21 particles with the Yukawa repulsion exp(−2r)/r in a periodic 2D cell

21 identical classical particles lie in a periodic cell of area 21, which is a 1 : 3 rectangle. They and their images interact by v(r) = exp(−2r)/r. Enclose e₀, the least value of the energy per particle e.

Bounds, including those on the frustration, are rounded outwards (lower ones down, upper ones up). Gaps come from the printed bounds.

The edges are 2.646, 7.937, and the wave exp(2πik·x) with indices (n₁ n₂) has k² = q/63, where q = 9n₁² + n₂². Take Ewald's split v = s + w with s = ∫ exp(−τr²) exp(−1/τ) dτ/√(πτ) over τ > π, and let a hat denote the Fourier transform. Then e = b + ½ Σ s(r) + ½ Σ m ŵ(k). The first sum is over a particle's partners and images, averaged over particles, and the second over k ≠ 0, with m = |Σ exp(2πik·x)|²/441. The constant is b = [ŵ(0) − w(0)]/2 = 0.36505. Both sums are nonnegative, so e₀ ≥ 0.3650.

A Bravais lattice fits if its reciprocal basis has integer indices with determinant ±21. The best found are:
basis | q | first three r (partners) | ½ Σ s | ½ Σ m ŵ | e, at most
(2 −5) (1 8) | 61, 73 | 0.984 (2), 1.076 (2), 1.195 (2) | 0.01749 | 0.01515 | 0.3977
(1 7) (3 0) | 58, 81 | 0.959 (2), 1.134 (2), 1.162 (2) | 0.0185 | 0.0159 | 0.3995
(0 7) (3 3) | 49, 90 | 0.882 (2), 1.195 (2), 1.241 (2) | 0.0269 | 0.0226 | 0.4146
(0 7) (3 2) | 49, 85 | 0.882 (2), 1.162 (2), 1.297 (2) | 0.02708 | 0.02276 | 0.4149
None of 304 numerical descents beats the first.

Following Delsarte and Yudin, move a function g(x) = Σ g_k cos(2πk·x)/21 from the first sum to the second. Both stay nonnegative if g lies below s summed over images and g_k ≥ −ŵ(k), and the bound rises by [g₀ − g(0)]/2. Linear programs find g, and Taylor bounds on boxes prove the inequality. Gaps are relative to the 0.0327 between b and the upper bound. Unused waves have g_k = 0, so their ½ Σ m ŵ is dropped, which is listed for the best trial on the same scale. The relaxed (dual) optimum can give an unused wave an impossible m ≤ −0.002, and the first with k² < 5.5 is named.
q up to | waves | lower bound | gap | dropped | violated | seconds
18 | 22 | 0.3691 | 87% | 46% | m(1 4) = −0.69 | 0.2
40 | 44 | 0.3789 | 57% | 46% | m(1 6) = −0.27 | 0.3
64 | 68 | 0.3825 | 46% | 18% | m(3 0) = −0.077 | 0.4
136 | 140 | 0.3950 | 8.3% | under 0.1% | m(0 12) = −0.16 | 0.4
208 | 220 | 0.3953 | 7.3% | under 0.1% | m(0 15) = −0.13 | 0.98
313 | 324 | 0.3954 | 7.0% | under 0.1% | m(0 18) = −0.038 | 0.8
So 0.3954 ≤ e₀ ≤ 0.3977.

Some waves of the best certificate, with m averaged over those related by symmetry (uncertified; 0 means zero within the solvers' tolerance):
indices | number | q | k | ŵ | ŵ + g_k | m, relaxed | m, trial
(0 1) | 2 | 1 | 0.126 | 1.14 | 1.15 | 0 | 0
(0 2) | 2 | 4 | 0.252 | 0.761 | 0.768 | 0 | 0
(0 3) | 2 | 9 | 0.378 | 0.436 | 0.435 | 0 | 0
(1 6) | 4 | 45 | 0.845 | 0.0261 | 0.00780 | 0 | 0
(2 3) | 4 | 45 | 0.845 | 0.0261 | 0.00396 | 0 | 0
(0 7) | 2 | 49 | 0.882 | 0.0200 | 0.00732 | 0 | 0
(2 4) | 4 | 52 | 0.909 | 0.0164 | 0.00038 | 0 | 0
(1 7) | 4 | 58 | 0.959 | 0.0112 | 0 | 0.088 | 0
(2 5) | 4 | 61 | 0.984 | 0.00922 | 0 | 0.20 | 0.50
(0 8) | 2 | 64 | 1.008 | 0.00763 | 0.00049 | 0 | 0
(2 6) | 4 | 72 | 1.069 | 0.00464 | 0 | 0.31 | 0
(1 8) | 4 | 73 | 1.076 | 0.00436 | 0 | 0.36 | 0.50
(0 9) | 2 | 81 | 1.134 | 0.00268 | 0 | 0.15 | 0
(3 0) | 2 | 81 | 1.134 | 0.00268 | 0 | 0.014 | 0
(3 1) | 4 | 82 | 1.141 | 0.00252 | 0 | 0.067 | 0
(2 7) | 4 | 85 | 1.162 | 0.00211 | 0 | 0.0024 | 0
(3 2) | 4 | 85 | 1.162 | 0.00211 | 0 | 0.36 | 0
(1 9) | 4 | 90 | 1.195 | 0.00156 | 0.0012 | 0 | 0
(3 3) | 4 | 90 | 1.195 | 0.00156 | 0 | 0.061 | 0.50
(3 4) | 4 | 97 | 1.241 | 0.00103 | 0.00034 | 0 | 0
(5 2) | 4 | 229 | 1.907 | 6.55×10⁻⁷ | 0.00023 | 0 | 0.50
Over all waves, and from unrounded values, the trial's ½ Σ (ŵ + g_k) m is 10% of the gap, with 10% from (5 2), and its pairs' s − g is the rest.

The infinite triangular crystal has e = 0.39354. This cell provably frustrates it, by between 0.0018 and 0.0042 per particle.